Partition function of an Ising spin glass on an antiprism over a 6-gon

Spins σ = ±1 on sites a to l have H = −ΣJσσ′ over 24 bonds.
J = 1: ac, ak, ef, eg, gh, gi, jk, kl
J = −1: ab, al, bc, cd, fg, fh, hj, jl
J = 3: de, ik
J = −3: bd, bl, ce, df, hi, ij
Bound ln Z at kT = 4.

Bounds are rounded outwards (lower ones down, upper ones up), and the gaps between them come from the printed numbers.

As a trial state, keep only the tree ak, bd, bl, ce, de, df, fg, hi, ij, ik, jl. Correlations multiply along it, with t₁ = tanh(1/4) = 0.2449 and t₃ = tanh(3/4) = 0.6351, so the other bonds' J⟨σσ⟩ are: ab via kijl, t₁²t₃³; ac via kijlbde, −t₁²t₃⁶; al via kij, −t₁²t₃²; bc via de, −t₃³; cd via e, t₃²; ef via d, −t₃²; eg via df, t₁t₃²; fh via dblji, −t₁t₃⁵; gh via fdblji, −t₁²t₃⁵; gi via fdblj, t₁²t₃⁴; hj via i, −t₃²; jk via i, −t₃²; kl via ij, t₁t₃². Gibbs–Bogoliubov adds (−2t₃² + 2t₁t₃² − t₃³ − t₁²t₃² + t₁²t₃³ + t₁²t₃⁴ − t₁t₃⁵ − t₁²t₃⁵ − t₁²t₃⁶)/T to 12 ln 2 + 3 ln cosh(1/4) + 8 ln cosh(3/4), so ln Z ≥ 10.251. Retuning the tree's correlations gives 10.302, with ij moving most, to −0.46.

If a random tree contains each bond with probability ρ, then H is the mean of tree models with couplings J/ρ, and convexity bounds ln Z from above. With the three trees
ab, ac, bd, de, ef, fg, fh, hi, ij, jk, jl
al, bc, bl, cd, ce, df, eg, gi, hj, ij, ik
ak, bd, bl, ce, de, df, gh, hi, ij, ik, kl
equally likely, ln Z ≤ 12 ln 2 + (19/3) ln cosh(3/4) + (14/3) ln cosh(9/8) ≤ 12.437. Weighting all spanning trees by Π|J| makes ρ = |J| times the effective resistance: it runs from about 0.26 on cd to about 0.71 on bl. The unrounded values give 12.518.

Any n sites can hold Σρ ≤ n − 1, and within that limit the best ρ evens out |J|/ρ. Taking the densest part each time, and then contracting it, gives the bonds among b, c, d, e, f, with Σ|J| = 15 for four tree bonds; then the bonds among h, i, j, k, with Σ|J| = 11 for three tree bonds; then the rest, with Σ|J| = 14 for four tree bonds. So ln Z ≤ 12 ln 2 + 4 ln cosh(15/16) + 3 ln cosh(11/12) + 4 ln cosh(7/8) ≤ 12.350, whatever the signs.

Splitting Z by the relative signs of some spins merges them into one, which feels the sum of their fields. Each line bounds one branch's ln Z with its own best ρ, after any constant ΣJσσ′/T among the merged spins.
i = j: field g − 4h + 4k − l; −3/4 + 11 ln 2 + 2 ln cosh(1) + 4 ln cosh(15/16) + 4 ln cosh(7/8) ≤ 10.659
i = −j: field g − 2h + 2k + l; 3/4 + 11 ln 2 + 4 ln cosh(15/16) + 6 ln cosh(3/4) ≤ 11.473
i = j = h: field −f + 2g + 4k − l; −7/4 + 10 ln 2 + ln cosh(1) + 4 ln cosh(15/16) + 4 ln cosh(7/8) ≤ 8.532
i = j = −h: field f + 4k − l; 1/4 + 10 ln 2 + ln cosh(1) + 4 ln cosh(15/16) + 3 ln cosh(5/6) + ln cosh(1/2) ≤ 10.224
i = −j = h: field −f + 2g + 2k + l; 1/4 + 10 ln 2 + 4 ln cosh(15/16) + 5 ln cosh(4/5) ≤ 10.184
i = −j = −h: field f + 2k + l; 5/4 + 10 ln 2 + 4 ln cosh(15/16) + 4 ln cosh(3/4) + ln cosh(1/2) ≤ 10.883
i = j = h = k: field a − f + 2g; −3/4 + 9 ln 2 + 4 ln cosh(15/16) + 4 ln cosh(3/4) ≤ 8.070
i = j = h = −k: field −a − f + 2g − 2l; −11/4 + 9 ln 2 + 4 ln cosh(15/16) + 4 ln cosh(7/8) ≤ 6.405
i = j = −h = k: field a + f; 5/4 + 9 ln 2 + 4 ln cosh(15/16) + 2 ln cosh(3/4) + 2 ln cosh(1/2) ≤ 9.794
i = j = −h = −k: field −a + f − 2l; −3/4 + 9 ln 2 + 4 ln cosh(15/16) + 3 ln cosh(5/6) + ln cosh(1/2) ≤ 8.097
i = −j = h = k: field a − f + 2g + 2l; 3/4 + 9 ln 2 + 4 ln cosh(15/16) + 4 ln cosh(7/8) ≤ 9.905
i = −j = h = −k: field −a − f + 2g; −1/4 + 9 ln 2 + 4 ln cosh(15/16) + 4 ln cosh(3/4) ≤ 8.570
i = −j = −h = k: field a + f + 2l; 7/4 + 9 ln 2 + 4 ln cosh(15/16) + 3 ln cosh(5/6) + ln cosh(1/2) ≤ 10.597
i = −j = −h = −k: field −a + f; 3/4 + 9 ln 2 + 4 ln cosh(15/16) + 2 ln cosh(3/4) + 2 ln cosh(1/2) ≤ 9.294
The table sums Z over these branches and those of further splits, giving each its own retuned tree for the lower bound. The spins are picked greedily for the upper bound, in an untimed search. Gaps are relative to ln Z − 12 ln 2, which by enumeration is 2.201.
spins merged | ln Z ≥ | ln Z ≤ | gap | time
ij | 10.315 | 11.840 | 69% | 0.2 s
ijh | 10.367 | 11.630 | 57% | 0.3 s
ijhk | 10.389 | 11.525 | 52% | 0.4 s
ijhkl | 10.395 | 11.460 | 48% | 0.7 s
ijhkld | 10.446 | 11.263 | 37% | 1 s
ijhklde | 10.472 | 10.929 | 21% | 2 s
ijhkldeb | 10.486 | 10.633 | 6.7% | 2 s

Of twelve rings of 3 bonds, 9 are frustrated; of twelve rings of 4 bonds, abdc, acbl, bced, cdfe, efhg and fgih are frustrated. Enumeration gives the levels −24 (×14), −20 (×52), −16 (×182), −12 (×358), … and ln Z = 10.519. Bethe's choice ρ = 1 gives 10.879, which the bounds already show to be too high. At other temperatures, without branching, ln Z is bounded as follows.
T | tree ≥ | exact | reweighted ≤
16 | 8.45 | 8.48 | 8.60
8 | 8.86 | 8.94 | 9.42
2 | 14.77 | 15.24 | 20.99
1 | 26.09 | 26.71 | 40.71